Casimir bounds for Fe₇Ni as a sulfide-bridged singly bridged double cubane

Sites 1, 4, 6, 7, 8 are Fe²⁺ (s = 2); site 2 is Ni²⁺ (s = 1); sites 3, 5 are Fe³⁺ (s = 5/2). H = Σ J Sᵢ·Sⱼ over 13 bonds (model values, cm⁻¹):
J = 200 on 1–3, 3–4, 5–6, 5–7, 5–8
J = 150 on 1–4, 2–3, 4–5, 6–7, 6–8, 7–8
J = 100 on 1–2, 2–4
Bound E₀, the lowest of its 337,500 energies, by splitting H into solvable pieces.

Bounds are rounded outwards (lower ones down, upper ones up). Gaps, the slack and its shares come from the printed numbers.

If H is a sum of pieces, E₀ is at least the sum of their lowest eigenvalues. S(A) sums the spins on the sites A, so S(A)² = Σ s(s+1) + 2Σ Sᵢ·Sⱼ. Two such spins of sizes a and b, coupled to c (written a ⊗ b → c), have S(A)·S(B) = [c(c+1) − a(a+1) − b(b+1)]/2. Images are under the 6 symmetries generated by (7 8) and (6 7).

Minimizing each bond, E₀ ≥ −2×100×1×(2 + 1) − 5×200×2×(5/2 + 1) − 4×150×2×(2 + 1) − 150×1×(5/2 + 1) − 150×2×(5/2 + 1) = −12775. That would need S₅·S(4,6,7,8) = −4×7 = −28, below its minimum −22.5.

A star is a site with some of its neighbours. A linear program shares the couplings among stars:
  75 S₄·S(1,2,3,5) ≥ −75×2×(8 + 1) = −1350
  75 S₅·S(4,6,7,8) ≥ −75×(5/2)×(8 + 1) = −1687.5
  75 S₁·S(2,3,4) ≥ −75×2×(11/2 + 1) = −975
  25 S₂·S(1,3,4) ≥ −25×1×(13/2 + 1) = −187.5
  125 S₃·S(1,2,4) ≥ −125×(5/2)×(5 + 1) = −1875
  50 S₅·S(6,7,8) ≥ −50×(5/2)×(6 + 1) = −875
  75 S₆·S(5,7,8) ≥ −75×2×(13/2 + 1) = −1125; likewise S₇·S(5,6,8) and S₈·S(5,6,7)
Pairs in several pieces get their full J: 75 + 25 = 100 on 1–2, 2–4; 125 + 75 = 200 on 1–3, 3–4; 2×75 = 150 on 1–4, 4–5, 6–7; 125 + 25 = 150 on 2–3; 2×75 + 50 = 200 on 5–6 (and pairs equivalent by symmetry). So E₀ ≥ −1350 − 1687.5 − 975 − 187.5 − 1875 − 875 − 3×1125 = −10325. No weights do better: ⟨Sᵢ·Sⱼ⟩ = −3 on 1–2; −5.75 on 1–3; −4.25 on 1–4; −2.5 on 2–3; −2 on 2–4; −6.75 on 3–4; −5 on 4–5; −35/6 on 5–6, 5–7, 5–8; −55/12 on 6–7, 6–8, 7–8 obeys all such inequalities at this energy. But it makes S(5,6,7,8)² = 26.75 + 2×(−3×35/6 − 3×55/12) = −35.75, below its minimum 0.75.

Adding triangles and tetrahedra:
  50 S₅·S(4,6,7,8) ≥ −50×(5/2)×(8 + 1) = −1125
  50 S(1,2,3,4)² ≥ 50×(1/2)×(3/2) = 37.5
  50 S₃·S(1,2,4) ≥ −50×(5/2)×(5 + 1) = −750
  75 S(5,6,7,8)² ≥ 75×(1/2)×(3/2) = 56.25
  25 S(1,3,4)² ≥ 25×(1/2)×(3/2) = 18.75
  100 S₄·S₅ ≥ −100×2×(5/2 + 1) = −700
Pairs in several pieces get their full J: 100 + 2×50 = 200 on 1–3, 3–4; 100 + 50 = 150 on 1–4, 2–3, 4–5; 150 + 50 = 200 on 5–6. Subtract the squares' s(s+1) terms, 150×8.75 + 375×6 + 50×2 = 3662.5. So E₀ ≥ −1125 + 37.5 − 750 + 56.25 + 18.75 − 700 − 3662.5 = −6125. Bicliques such as S(1,2)·S(3,4) gain nothing.

S(A)², S(B)² and S(A)·S(B) commute, so mixed pieces are solvable too, bonded or not:
  150 S₅·S(4,6,7,8) + 32 S(4,6,7,8)² is least at 5/2 ⊗ 5 → 5/2: 150×(−15) + 32×30 = −1290
  8 S(1,2,3,4)² ≥ 8×(1/2)×(3/2) = 6
  134 S₃·S(1,2,4) + 42 S(1,2,4)² is least at 5/2 ⊗ 3 → 1/2: 134×(−10) + 42×12 = −836
  −64 S₄·S(6,7,8) + 18 S(6,7,8)² is least at 2 ⊗ 3 → 5: −64×6 + 18×12 = −168
  25 S(5,6,7,8)² ≥ 25×(1/2)×(3/2) = 18.75
  25 S(1,3,4)² ≥ 25×(1/2)×(3/2) = 18.75
Pairs in several pieces get their full J: 84 + 16 = 100 on 1–2, 2–4; 134 + 50 + 16 = 200 on 1–3, 3–4; 84 + 50 + 16 = 150 on 1–4; 134 + 16 = 150 on 2–3; 64 − 64 = 0 on 4–6; 150 + 50 = 200 on 5–6; 64 + 50 + 36 = 150 on 6–7. Subtract the squares' s(s+1) terms, 58×8.75 + 407×6 + 50×2 = 3049.5. So E₀ ≥ −1290 + 6 − 836 − 168 + 18.75 + 18.75 − 3049.5 = −5300.

Any state's mean energy bounds E₀ from above. A collinear state with 2, 3, 5, 6 down frustrates 1–4, 2–3, 5–6, 7–8 and gives −4×1000 − 750 − 2×600 − 2×200 + 375 + 2×600 + 1000 = −3775. In a coupled state Sᵢ acts as gᵢS(A) (projection theorem), with g = 1 at first. Joining A to B adds the energy K times the product S(A)·S(B), where K = Σ J gᵢgⱼ over the bonds between them:
  Align S(2,5) to 7/2: g = 2/7 for s = 1 and 5/7 for s = 5/2.
  Align S(6,7) to 4: g = 1/2, inner bonds 150×4 = 600.
  S(6,7) with S₈, 4 ⊗ 2 → 3: product (12 − 20 − 6)/2 = −7, K = 2×150×(1/2) = 150, energy −1050; g scales by (20 − 7)/12 = 13/12 and −1/12.
  S₁ with S₃, 2 ⊗ 5/2 → 1/2: product (0.75 − 6 − 8.75)/2 = −7, K = 200, energy −1400; g scales by (6 − 7)/0.75 = −4/3 and 7/3.
  S(1,3) with S₄, 1/2 ⊗ 2 → 3/2: product (3.75 − 0.75 − 6)/2 = −1.5, K = 150×(−4/3) + 200×(7/3) = 800/3, energy −400; g scales by (0.75 − 1.5)/3.75 = −1/5 and 6/5.
  S(1,3,4) with S(6,7,8), 3/2 ⊗ 3 → 9/2: product (24.75 − 3.75 − 12)/2 = 4.5, K = 0, energy 0; g scales by (3.75 + 4.5)/24.75 = 1/3 and 2/3.
  S(1,3,4,6,7,8) with S(2,5), 9/2 ⊗ 7/2 → 1: product (2 − 24.75 − 15.75)/2 = −19.25, K = 100×(4/45)×(2/7) + 150×(−7/45)×(2/7) + 100×(2/7)×(2/5) + 150×(2/5)×(5/7) + 2×200×(13/36)×(5/7) + 200×(−1/18)×(5/7) = 9160/63, energy −25190/9.
So E₀ ≤ 600 − 1050 − 1400 − 400 − 25190/9 = −45440/9, with S = 1.

method | certified E₀ | relative gap to −5142.5
13 bonds | ≥ −12775.0 | 148%
+ 46 stars | ≥ −10325.0 | 101%
+ 10 triangles and tetrahedra | ≥ −6125.0 | 19%
+ 6 bicliques | ≥ −6125.0 | 19%
6 pieces as above | ≥ −5300.0 | 3.1%
SDP, ⟨O†O⟩ ≥ 0 for O linear in the spins (16 moments, <0.1 s) | ≥ −5806.6 | 13%
SDP, O quadratic (173 moments, 0.1 s) | ≥ −5177.6 | 0.68%
collinear | ≤ −3775.0 | 27%
coupled | ≤ −5048.8 | 1.8%
matrix-product state (20 multiplets kept, S = 1, 2 s) | ≤ −5142.5 | 0

Uncertified ⟨Sᵢ·Sⱼ⟩, averaged over images, in the matrix-product state (coupled state in brackets): 1.72 (−0.49) on 1–2, −4.56 (−7.00) on 1–3, −1.80 (2.00) on 1–4, −2.98 (0.86) on 2–3, 0.26 (−2.20) on 2–4, −2.92 (−3.50) on 3–4, −5.33 (−5.50) on 4–5, −3.13 (−3.06) on 5–6, −1.00 (−1.00) on 6–7. The last split's slack, −5142.5 + 5300 = 157.5, divides among its pieces by how far their means in that state (from unrounded correlations) exceed their minima:
piece | mean | minimum | share with images
134 S₃·S(1,2,4) + 42 S(1,2,4)² | −799.6 | −836 | 23%
25 S(1,3,4)² | 54.4 | 18.75 | 23%
25 S(5,6,7,8)² | 49.5 | 18.75 | 20%
−64 S₄·S(6,7,8) + 18 S(6,7,8)² | −144 | −168 | 15%
150 S₅·S(4,6,7,8) + 32 S(4,6,7,8)² | −1271 | −1290 | 12%
8 S(1,2,3,4)² | 17.4 | 6 | 7%